A sum of squares for a multi-spin Ising model in a transverse field on a tetrahedron

Each site has a spin ½ with Pauli matrices X, Y, Z, and a string is a product of these. Enclose the lowest eigenvalue E₀ of
  (a) H = −4Z₁Z₂Z₃ − 4Z₁Z₂Z₄ − 4Z₁Z₃Z₄ − 4Z₂Z₃Z₄ − X₁ − X₂ − X₃ − X₄
  (b) H = 3Z₁Z₂Z₃ − Z₁Z₂Z₄ − Z₁Z₃Z₄ − Z₂Z₃Z₄ − 2X₁ − X₂ − 2X₃ − 2X₄

Bounds are rounded outwards (lower ones down, upper ones up). Unless stated otherwise, percentages come from the rounded numbers as printed.

(a) Giving each term its own lowest eigenvalue, E₀ ≥ −20. The aim is to write the energy as a constant plus squares A†A, whose means cannot be negative. H is unchanged by the site permutations (1 2 3 4) and (1 2). Average the ground state over the group that these generate, and write ≃ between operators that then have equal means. Then H ≃ −16Z₁Z₂Z₃ − 4X₁. In A†A, two strings with real coefficients leave a cross term only if they commute, and a relative factor i reverses that. Take
  A₁ = 6 − 6Z₁Z₂Z₃ − 2X₂ + iY₁ − iZ₁Y₂Z₄
    A₁†A₁ = 78 − 72Z₁Z₂Z₃ − 24X₂ − 12X₁Z₂Z₃ + 12X₂Z₃Z₄ − 4Z₁Z₂Z₄ ≃ 78 − 76Z₁Z₂Z₃ − 24X₁
Let W = A₁†A₁, and compare it with the energy term by term:
operator | coefficient in W | in 6H
Z₁Z₂Z₃ | −76 | −96
X₁ | −24 | −24
1 | 78 | 0
So 6H ≃ W − 78 − 20Z₁Z₂Z₃. As ⟨W⟩ ≥ 0 and no string's mean exceeds 1 in size, E₀ ≥ (−78 − 20)/6 = −49/3 ≥ −16.3334.

For an upper bound, take the state with Z₁Z₂Z₃ = Z₁Z₂Z₄ = Z₁Z₃Z₄ = Z₂Z₃Z₄ = 1. Only products of the fixed strings have nonzero means, so ⟨X₁⟩ = ⟨X₂⟩ = ⟨X₃⟩ = ⟨X₄⟩ = 0. This gives ⟨H⟩ = −4 − 4 − 4 − 4 = −16.

Hence −16.3334 ≤ E₀ ≤ −16, a gap of 2.1% of the trial energy's depth below the spectrum's mean (at 0). Numerically (uncertified) E₀ ≈ −16.1682, so the upper bound has 50% of the slack.

(b) Term by term, E₀ ≥ −13. H is unchanged by the site permutation (1 3). Average the ground state over the group that this generates, and write ≃ between operators that then have equal means. Then H ≃ 3Z₁Z₂Z₃ − 2Z₁Z₂Z₄ − Z₁Z₃Z₄ − 4X₁ − X₂ − 2X₄. Take
  A₁ = 5 − Z₂Z₃Z₄ − 4X₄ + Z₂Z₄ + Z₃Z₄
    A₁² = 44 − 10Z₂Z₃Z₄ − 40X₄ + 10Z₂Z₄ + 10Z₃Z₄ − 2Z₃ − 2Z₂ + 2Z₂Z₃ ≃ 44 − 10Z₁Z₂Z₄ − 40X₄ + 10Z₂Z₄ + 10Z₁Z₄ − 2Z₁ − 2Z₂ + 2Z₁Z₂
  A₂ = Z₁Z₃Z₄ − 5X₂ + 4X₃ − 3iZ₁Y₂Z₄
    A₂†A₂ = 51 − 10Z₁X₂Z₃Z₄ − 40X₂X₃ − 30Z₁Z₂Z₄ ≃ 51 − 10Z₁X₂Z₃Z₄ − 40X₁X₂ − 30Z₁Z₂Z₄
  A₃ = 6 + 3Z₁Z₂Z₃ − Z₁Z₂Z₄ − Z₁Z₃Z₄ − 4X₁ − X₂
    A₃² = 64 + 36Z₁Z₂Z₃ − 12Z₁Z₂Z₄ − 12Z₁Z₃Z₄ − 48X₁ − 12X₂ − 6Z₃Z₄ − 6Z₂Z₄ + 2Z₂Z₃ + 2Z₁X₂Z₃Z₄ + 8X₁X₂ ≃ 64 + 36Z₁Z₂Z₃ − 12Z₁Z₂Z₄ − 12Z₁Z₃Z₄ − 48X₁ − 12X₂ − 6Z₁Z₄ − 6Z₂Z₄ + 2Z₁Z₂ + 2Z₁X₂Z₃Z₄ + 8X₁X₂
Let W = 3A₁² + A₂†A₂ + 5A₃²:
operator | in W | in 60H
Z₁Z₂Z₃ | 5·36 = 180 | 180
Z₁Z₂Z₄ | 3·(−10) − 30 + 5·(−12) = −120 | −120
Z₁Z₃Z₄ | 5·(−12) = −60 | −60
X₁ | 5·(−48) = −240 | −240
X₂ | 5·(−12) = −60 | −60
X₄ | 3·(−40) = −120 | −120
Z₂Z₄ | 3·10 + 5·(−6) = 0 | 0
Z₁Z₄ | 3·10 + 5·(−6) = 0 | 0
Z₁ | 3·(−2) = −6 | 0
Z₂ | 3·(−2) = −6 | 0
Z₁Z₂ | 3·2 + 5·2 = 16 | 0
Z₁X₂Z₃Z₄ | −10 + 5·2 = 0 | 0
X₁X₂ | −40 + 5·8 = 0 | 0
1 | 3·44 + 51 + 5·64 = 503 | 0
So 60H ≃ W − 503 + 6Z₁ + 6Z₂ − 16Z₁Z₂. Thus E₀ ≥ (−503 − 6 − 6 − 16)/60 = −8.85.

For an upper bound, start from the state with X₁ = X₂ = X₃ = X₄ = 1. With c = cos θ and s = sin θ, U = exp(iθG/2) has U†PU = cP + i·sPG if P anticommutes with G. Apply U in turn for
  G = Z₁Z₂Y₃, c₁ = 15/17, s₁ = −8/17
  G = Z₂Z₃Y₄, c₂ = 40/41, s₂ = 9/41
  G = Z₁Z₂Y₄, c₃ = 40/41, s₃ = 9/41
Only products of the fixed strings have nonzero means in the starting state, so ⟨Z₁Z₂Z₃⟩ = s₁ = −8/17, ⟨Z₁Z₂Z₄⟩ = c₂s₃ = 360/1681, ⟨Z₁Z₃Z₄⟩ = 0, ⟨Z₂Z₃Z₄⟩ = s₂c₃ = 360/1681, ⟨X₁⟩ = c₁c₃ = 600/697, ⟨X₂⟩ = c₁c₂c₃ = 24000/28577, ⟨X₃⟩ = c₁c₂ = 600/697, ⟨X₄⟩ = c₂c₃ = 1600/1681. This gives ⟨H⟩ = 3·(−8/17) − 360/1681 − 360/1681 − 2·(600/697) − 24000/28577 − 2·(600/697) − 2·(1600/1681) ≤ −8.0268.

Hence −8.85 ≤ E₀ ≤ −8.0268, a gap of 10% of the trial energy's depth below the spectrum's mean (at 0). Numerically E₀ ≈ −8.2572, so the lower bound has 72% of the slack. Of the unrounded lower bound's slack in the ground state, in shares rounded to add up, the squares in turn hold 13%, 16%, 16%, and the leftover terms 55%.